Pairing of 37 active neutrons in the orbits above ²⁰⁸Pb: quasi-spin bounds

Above a frozen core, the model keeps four levels (g9/2, i11/2, j15/2, d5/2) at ε = 0, 0.8, 1.4, 1.6 MeV, with room for 5, 6, 8, 3 time-reversed pairs. Of the 37 neutrons, one in i11/2 stays unpaired (seniority 1), and its fixed energy 0.8 is left out. With p_j pairs in level j, and S₊ = Σ S_j₊ creating a pair in any state,
H = 1.6 p₂ + 2.8 p₃ + 3.2 p₄ − G S₊S₋, G = 0.08 MeV.
Bound the lowest energy E in this sector.

Bounds are rounded outwards (lower ones down, upper ones up), and the terms that go into them to the safe side. Gaps come from the printed numbers, unless stated otherwise.

Blocking leaves Ω = 5, 5, 8, 3 places for 18 pairs. The levels are quasi-spins 5/2, 5/2, 4, 3/2, with S_j₊S_j₋ = p_j(Ω_j − p_j + 1). The Fermi sea p = (5, 5, 8, 0) gives E ≤ 30.4 − 0.08·(5·1 + 5·1 + 8·1) = 28.96. The total quasi-spin is ≤ 21/2, so its Casimir gives S₊S₋ ≤ 18·4 = 72 and E ≥ 30.4 − 0.08·72 = 24.64. The state φ that attains 72 fills each level to 6/7, and has energy (6/7)·40 − 5.76 ≤ 28.526.

Schur complement. The state φ draws 18 of 21 places without replacement, so its energy variance is (18·3/20)·[106.24/21 − (40/21)²] ≤ 3.8636. Orthogonal to φ the quasi-spin is ≤ 19/2, so S₊S₋ ≤ 17·3 and H ≥ 30.4 − 0.08·51 = 26.32. With φ's energy rounded down, the lower root of (28.5257 − E)(26.32 − E) = 3.8636 gives E ≥ 25.168.

Two-level pieces. Write H as a sum of three pieces, each with one step of the spectrum and a share of G, so that E is at least the sum of their minima. With q pairs above level k, a piece is tridiagonal in q, for two quasi-spins that Perron–Frobenius makes maximal.
k | piece | quasi-spins | q | lowest ≥
1 | 1.6 q − 0.0136 S₊S₋ | 5/2, 8 | 13 to 16 | 20.0020
2 | 1.2 q − 0.0448 S₊S₋ | 5, 11/2 | 8 to 11 | 7.2780
3 | 0.4 q − 0.0216 S₊S₋ | 9, 3/2 | 0 to 3 | −0.7133
Piece 1 has diagonal (20.0248, 21.72, 23.4696, 25.2736) and off-diagonal −0.0136·(√210, √240, 12). Shifted by −20.0020, its pivots are 0.0228, 0.0144, 0.389, 5.2 > 0.
Piece 2 has diagonal (7.7184, 8.784, 10.0288, 11.4528) and off-diagonal −0.0448·(√270, √360, √264). Shifted by −7.2780, its pivots are 0.440, 0.276, 0.128, 0.049 > 0.
Piece 3 has diagonal (−0.3888, −0.3992, −0.3232, −0.1608) and off-diagonal −0.0216·(√54, √136, 12). Shifted by 0.7133, its pivots are 0.325, 0.236, 0.122, 0.00071 > 0.
Summing all three, E ≥ 26.566.

Cauchy–Schwarz. Here the hole ordering S₊S₋ = S₋S₊ + 15 does better. With weights w = 0.105, 0.18, 0.472, 0.243 of sum 1, S₋S₊ ≤ Σ S_j₋S_j₊/w_j, so H ≥ Σ f_j(p_j) − 1.2 with convex f_j:
f₁ = −(0.08/0.105)(p + 1)(5 − p), increments −2.286, −0.762, 0.762, 2.286, 3.810
f₂ = 1.6 p − (0.08/0.18)(p + 1)(5 − p), increments 0.267, 1.156, 2.044, 2.933, 3.822
f₃ = 2.8 p − (0.08/0.472)(p + 1)(8 − p), increments 1.783, 2.122, 2.461, 2.800, 3.139, 3.478, 3.817, 4.156
f₄ = 3.2 p − (0.08/0.243)(p + 1)(3 − p), increments 2.871, 3.529, 4.188
The 18 smallest increments end at 3.817 (next: 3.822) and give p = (5, 4, 7, 2), so E ≥ 0 + 4.1777 + 18.244 + 5.4123 − 1.2 ≥ 26.634.

Barta. No off-diagonal element of H is positive, so E is at least the least local energy Hψ/ψ of any ψ > 0. With the amplitude Π x_j^p_j on each placement of the 18 pairs, Hψ/ψ = Σ 2ε_j p_j − G[18 + (Σ p_j/x_j)(Σ (Ω_j − p_j) x_j)]. For x = 1, 0.612, 0.321, 0.224, the five lowest of the 20 fillings p and the highest are
(5, 5, 8, 0): 30.4 − 0.08·(18 + 38.0921·0.672) ≥ 26.912
(5, 5, 5, 3): 31.6 − 0.08·(18 + 42.1392·0.963) ≥ 26.913
(5, 2, 8, 3): 35.2 − 0.08·(18 + 46.583·1.836) ≥ 26.917
(2, 5, 8, 3): 40 − 0.08·(18 + 48.485·3) ≥ 26.923
(5, 5, 7, 1): 30.8 − 0.08·(18 + 39.4411·0.769) ≥ 26.933
(3, 5, 8, 2): 36.8 − 0.08·(18 + 45.0207·2.224) ≥ 27.349
So E ≥ 26.912.

The projected BCS state (S₁₊ + 0.59 S₂₊ + 0.29 S₃₊ + 0.21 S₄₊)¹⁸|blocked⟩/18! has a squared norm of about 8.57×10⁻¹⁰, the t¹⁸ coefficient of (1 + t)⁵ (1 + 0.3481 t)⁵ (1 + 0.0841 t)⁸ (1 + 0.0441 t)³. It has ⟨p⟩ ≈ 4.90, 4.73, 6.38, 1.98 and, from unrounded values, Σ 2ε_j⟨p_j⟩ ≤ 31.790407 and ⟨S₊S₋⟩ ≥ 60.062909, so E ≤ 31.790407 − 0.08·60.062909 ≤ 26.98538. Barta's least and greatest local energies Hψ/ψ for a converged ψ > 0 (20 components, 20 ms) give 26.98468 ≤ E ≤ 26.98469, with ⟨p⟩ ≈ 4.90, 4.72, 6.41, 1.97. That upper bound is a gain of 1.97531 MeV on the sea, of which this projected state misses 0.035%.

The column G = 0.08 gives the gap from each lower bound above to 26.98469, as a share of that gain. The other two use their own gains, and retuned, unrounded bounds.
method | G = 0.02 | G = 0.08 | G = 0.32 | time
Casimir | 1607% | 119% | 24% | <1 ms
Schur | 2346% | 92% | 3.5% | <1 ms
two-level pieces | 254% | 21% | 1.5% | 20 ms
Cauchy–Schwarz | 14% | 18% | 12% | 40 ms
Barta | 96% | 3.7% | 0.32% | 20 ms